Magnetization steps of spins 3/2 on a 12-site fragment of the honeycomb lattice

All 12 sites have spin s = 3/2. H = Σ J Sᵢ·Sⱼ over 12 bonds:
J = 1 on 1–2, 2–3, 3–4, 3–6, 4–7, 5–8, 6–9, 7–8, 7–10, 9–10, 9–11, 11–12
Bound the lowest energy E(S) of each total spin. With M the total Sᶻ, which M are provably the ground state's in H − hM?

Bounds on E(S) are rounded outwards (lower ones down, upper ones up), and the largest ε is rounded up. Gaps, steps and percentages come from the printed numbers.

The polarized state has E(18) = 12×2.25 = 27. A magnon Σ uᵢS⁻ᵢ lowers this by ε if εuᵢ = Σⱼ J sⱼ(uᵢ − uⱼ). Here Σⱼ J sⱼ is 1.5 on {1,5,12}, 3 on {2,4,6,8,10,11} and 4.5 on {3,7,9}, which leads to ε(ε³ − 12ε² + (153/4)ε − 27)(ε⁴ − 12ε³ + 45ε² − (459/8)ε + 243/16)² = 0. The largest ε is the top root of ε³ − 12ε² + (153/4)ε − 27, just under 7.2205. With each spin split into 2s spins 1/2, magnons are bosons whose hard cores and SᶻSᶻ repulsion (J > 0) only raise the energy, so E(18 − k) ≥ 27 − 7.2205k, and ε is the saturation field.

For S = 16, split H − 7.5M into solvable pieces, whose minima add up to a lower bound. S(A) sums the spins on the sites A, and a ⊗ b → c gives the sizes of two spins and of their sum. M′ is a piece's own M:
  S₁·S₂ − 3M′ is least at 3/2 ⊗ 3/2 → 2: −0.75 − 3×2 = −6.75; likewise S₅·S₈ and S₁₁·S₁₂
  0.5 S₃·S₄ − 1.5M′ is least at 3/2 ⊗ 3/2 → 2: 0.5×(−0.75) − 1.5×2 = −3.375; likewise S₃·S₆, S₄·S₇, S₆·S₉, S₇·S₁₀ and S₉·S₁₀
  0.5 S₃·S(2,4) − 2.25M′ is least at 3/2 ⊗ 3 → 7/2: 0.5×0 − 2.25×(7/2) = −7.875; likewise S₃·S(2,6), S₇·S(4,8), S₇·S(8,10), S₉·S(6,11) and S₉·S(10,11)
Bonds in several pieces get their full J: 2×0.5 = 1 on 2–3, 3–4 (and bonds equivalent by symmetry). The pieces' fields total 3 on 1, 5, 12; 3 + 2×2.25 = 7.5 on 2, 8, 11; 2×2.25 + 2×1.5 = 7.5 on 3, 4, 6, 7, 9, 10. The field missing on single spins costs at most 3×4.5×(3/2) = 20.25. The sum is −3×6.75 − 6×3.375 − 6×7.875 − 20.25 = −108, so at M = S, E(S) ≥ −108 + 7.5S.

A moment bound minimizes ⟨H⟩ requiring only ⟨O†O⟩ ≥ 0 for spin polynomials O of a given degree (at degree 3, scalars and vectors on connected sites), and that S² acts as S(S+1) in the moments used. From degree 2 it also uses two facts about a sector's lowest state: ⟨[H, Sᵢ·Sⱼ×Sₖ]⟩ = 0, and ⟨[O, [H, O]]⟩ ≥ 0 for O = Σ c Sᵢ·Sⱼ. At S = 16 the sizes are 16 (<0.1 s), 426 (0.5 s) and 783 (0.9 s) moments. Certified bounds on E(S), with the pieces retuned for each S:
S | multiplets | magnons ≥ | pieces ≥ | degree 1 ≥ | degree 2 ≥ | degree 3 ≥ | trial ≤
17 | 11 | 19.779 | 19.500 | 0.725 | 19.569 | 19.779 | 19.780
16 | 66 | 12.559 | 12.000 | −5.197 | 12.712 | 12.984 | 13.026
15 | 286 | 5.338 | 4.500 | −10.624 | 6.408 | 6.726 | 6.791
14 | 989 | −1.882 | −2.000 | −15.571 | 0.635 | 0.984 | 1.072
13 | 2871 | −9.103 | −7.875 | −20.052 | −4.624 | −4.259 | −4.151
12 | 7216 | −16.323 | −13.500 | −24.084 | −9.384 | −9.013 | −8.884
11 | 16,016 | −23.544 | −18.500 | −27.688 | −13.655 | −13.285 | −13.130
10 | 31,812 | −30.764 | −23.334 | −30.885 | −17.443 | −17.081 | −16.900
9 | 57,068 | −37.985 | −27.353 | −33.696 | −20.757 | −20.399 | −20.187
8 | 93,016 | −45.205 | −29.889 | −36.143 | −23.615 | −23.262 | −23.009
7 | 138,216 | −52.426 | −32.112 | −38.247 | −26.057 | −25.719 | −25.471
6 | 187,396 | −59.646 | −33.300 | −40.029 | −28.114 | −27.802 | −27.571
5 | 231,308 | −66.867 | −34.100 | −41.509 | −29.807 | −29.531 | −29.304
4 | 258,192 | −74.087 | −34.834 | −42.707 | −31.157 | −30.922 | −30.722
3 | 256,816 | −81.308 | −35.500 | −43.641 | −32.187 | −31.992 | −31.831
2 | 220,286 | −88.528 | −36.000 | −44.327 | −32.920 | −32.760 | −32.639
1 | 149,226 | −95.749 | −36.000 | −44.778 | −33.373 | −33.247 | −33.177
0 | 52,844 | −102.969 | −36.000 | −45.001 | −33.573 | −33.472 | −33.447

Relative to the spectrum's width, about 27 + 33.447 = 60.447, the worst gaps to the trial energies are 115% for magnons (at S = 0), 12% for pieces (at S = 9), 32% for degree 1 (at S = 17), 1.0% for degree 2 (at S = 8) and 0.42% for degree 3 (at S = 8).

M = S is lowest wherever its trial energy − hS is below the lower bound − hS′ of every other spin S′. That proves these steps below saturation:
  M = 0 between h = 0 and −33.247 + 33.447 = 0.2
  M = 1 between h = −33.177 + 33.472 = 0.295 and −32.76 + 33.177 = 0.417
  M = 2 between h = −32.639 + 33.247 = 0.608 and −31.992 + 32.639 = 0.647
  M = 9 between h = −20.187 + 23.262 = 3.075 and −17.081 + 20.187 = 3.106
  M = 10 between h = −16.9 + 20.399 = 3.499 and −13.285 + 16.9 = 3.615
  M = 11 between h = −13.13 + 17.081 = 3.951 and −9.013 + 13.13 = 4.117
  M = 12 between h = −8.884 + 13.285 = 4.401 and −4.259 + 8.884 = 4.625
  M = 13 between h = −4.151 + 9.013 = 4.862 and 0.984 + 4.151 = 5.135
  M = 14 between h = 1.072 + 4.259 = 5.331 and 6.726 − 1.072 = 5.654
  M = 15 between h = 6.791 − 0.984 = 5.807 and 12.984 − 6.791 = 6.193
  M = 16 between h = 13.026 − 6.726 = 6.3 and 19.779 − 13.026 = 6.753
  M = 17 between h = 19.78 − 12.984 = 6.796 and 27 − 19.78 = 7.22
The widest of these, at 8/9 of the full M, spans 6.3% of the saturation field. The table leaves M = 3, 4, 5, 6, 7 and 8 undecided. The graph is bipartite, so Lieb–Mattis gives S = 0 at h = 0 without any numerics.